Diamagnetism and the Landau bound combined

(a) A particle in the plane has H = Π² + V, where Π = p − A and ħ = 2m = 1. The field curl A is B = 2r² + 2, and V = r⁴ + r². Enclose its lowest energy E₀ over all angular momenta.
(b) As in (a), with B = 2r² + 4.
(c) As in (a), with B = 2r² + 6.

Bounds are rounded outwards (lower ones down, upper ones up). Gaps and percentages come from the rounded numbers as printed.

(a) As [Π₁, Π₂] = iB, Π² − B is a square. By the diamagnetic inequality also Π² ≥ div W − W² for any radial field W, with div W = W′ + W/r. Mixing them in shares θ and 1 − θ gives H ≥ U = V + θB + (1 − θ)(div W − W²).

θ = 1 has U = r⁴ + 3r² + 2, and so E₀ ≥ 2.

θ = 0 with W = r²/8 + 3r/2 has
  U = r⁴ + r² + (−r⁴/64 − 3r³/8 − 9r²/4 + 3r/8 + 3) = 63r⁴/64 − 3r³/8 − 5r²/4 + 3r/8 + 3
  U − 21/8 = 63r⁴/64 − 3r³/8 − 5r²/4 + 3r/8 + 3/8 = r(r − 5/6)²(63r/64 + 81/64) + (45/256)(r − 43/30)² + 71/5120 ≥ 0
so E₀ ≥ 21/8 = 2.625.

θ = 1/2 with W = r²/3 + 7r/3 has
  U = r⁴ + r² + (1/2)(2r² + 2) + (1/2)(−r⁴/9 − 14r³/9 − 49r²/9 + r + 14/3) = 17r⁴/18 − 7r³/9 − 13r²/18 + r/2 + 10/3
  U − 97/30 = 17r⁴/18 − 7r³/9 − 13r²/18 + r/2 + 1/10 = r(r − 7/8)²(17r/18 + 7/8) + (11/128)(r − 1)² + r/512 + 9/640 ≥ 0
so E₀ ≥ 97/30 > 3.233.

Upper bound. Take A azimuthal, of size r³/2 + r. Radial states see the potential r⁶/4 + 2r⁴ + 2r². The state ψ = e^(−ar²/2) has ⟨rⁿ⁺²⟩/⟨rⁿ⟩ = (n + 2)/(2a), and kinetic energy a. So ⟨H⟩ = a + 3/(2a³) + 4/a² + 2/a, which has a minimum near a = 2.45, and a = 5/2 gives E₀ ≤ 5/2 + 12/125 + 16/25 + 4/5 = 1009/250 = 4.036.

So 3.233 ≤ E₀ ≤ 4.036, a gap of 25% of ⟨Π²⟩ (3.25). Numerically (uncertified) E₀ ≈ 4.0000. On the same scale the lower bounds 2.000, 2.625 and 3.233 miss it by 62%, 42% and 24%, and the upper by 1.1%.

(b) θ = 1 has U = r⁴ + 3r² + 4, and so E₀ ≥ 4.

θ = 0 with W = r²/4 + 3r/2 has
  U = r⁴ + r² + (−r⁴/16 − 3r³/4 − 9r²/4 + 3r/4 + 3) = 15r⁴/16 − 3r³/4 − 5r²/4 + 3r/4 + 3
  U − 21/8 = 15r⁴/16 − 3r³/4 − 5r²/4 + 3r/4 + 3/8 = r(r − 11/10)²(15r/16 + 21/16) + (161/320)(r − 5/6)² + r/2400 + 59/2304 ≥ 0
so E₀ ≥ 21/8 > 2.62.

θ = 3/4 with W = 7r/2 has
  U = r⁴ + r² + (3/4)(2r² + 4) + (1/4)(7 − 49r²/4) = r⁴ − 9r²/16 + 19/4
  U − 14/3 = r⁴ − 9r²/16 + 1/12 = (r² − 9/32)² + 13/3072 ≥ 0
so E₀ ≥ 14/3 > 4.66.

Upper bound. Take A azimuthal, of size r³/2 + 2r. Radial states see the potential r⁶/4 + 3r⁴ + 5r². The state ψ = e^(−ar²/2) has ⟨rⁿ⁺²⟩/⟨rⁿ⟩ = (n + 2)/(2a), and kinetic energy a. So ⟨H⟩ = a + 3/(2a³) + 6/a² + 5/a, which has a minimum near a = 3.06, and a = 3 gives E₀ ≤ 3 + 1/18 + 2/3 + 5/3 = 97/18 < 5.39.

So 4.66 ≤ E₀ ≤ 5.39, a gap of 15% of ⟨Π²⟩ (4.83). Numerically (uncertified) E₀ ≈ 5.367. On the same scale the lower bounds 4.00, 2.62 and 4.66 miss it by 28%, 57% and 15%, and the upper by 0.48%.

(c) θ = 1 has U = r⁴ + 3r² + 6, and so E₀ ≥ 6.

θ = 0 with W = r²/4 + 3r/2 has
  U = r⁴ + r² + (−r⁴/16 − 3r³/4 − 9r²/4 + 3r/4 + 3) = 15r⁴/16 − 3r³/4 − 5r²/4 + 3r/4 + 3
  U − 5/2 = 15r⁴/16 − 3r³/4 − 5r²/4 + 3r/4 + 1/2 = r(r − 6/5)²(15r/16 + 3/2) + (r − 141/200)² + 119/40000 ≥ 0
so E₀ ≥ 5/2 = 2.5.

θ = 9/10 with W = r²/2 + 11r/2 has
  U = r⁴ + r² + (9/10)(2r² + 6) + (1/10)(−r⁴/4 − 11r³/2 − 121r²/4 + 3r/2 + 11) = 39r⁴/40 − 11r³/20 − 9r²/40 + 3r/20 + 13/2
  U − 13/2 = 39r⁴/40 − 11r³/20 − 9r²/40 + 3r/20 = r(r − 1/2)²(39r/40 + 129/320) + (7/320)r(r − 3/2)² ≥ 0
so E₀ ≥ 13/2 = 6.5.

Upper bound. Take A azimuthal, of size r³/2 + 3r. Radial states see the potential r⁶/4 + 4r⁴ + 10r². The state ψ = e^(−ar²/2) has ⟨rⁿ⁺²⟩/⟨rⁿ⟩ = (n + 2)/(2a), and kinetic energy a. So ⟨H⟩ = a + 3/(2a³) + 8/a² + 10/a, which has a minimum near a = 3.81, and a = 4 gives E₀ ≤ 4 + 3/128 + 1/2 + 5/2 = 899/128 < 7.024.

So 6.500 ≤ E₀ ≤ 7.024, a gap of 7.9% of ⟨Π²⟩ (6.60). Numerically (uncertified) E₀ ≈ 7.0018. On the same scale the lower bounds 6.000, 2.500 and 6.500 miss it by 15%, 68% and 7.6%, and the upper by 0.34%.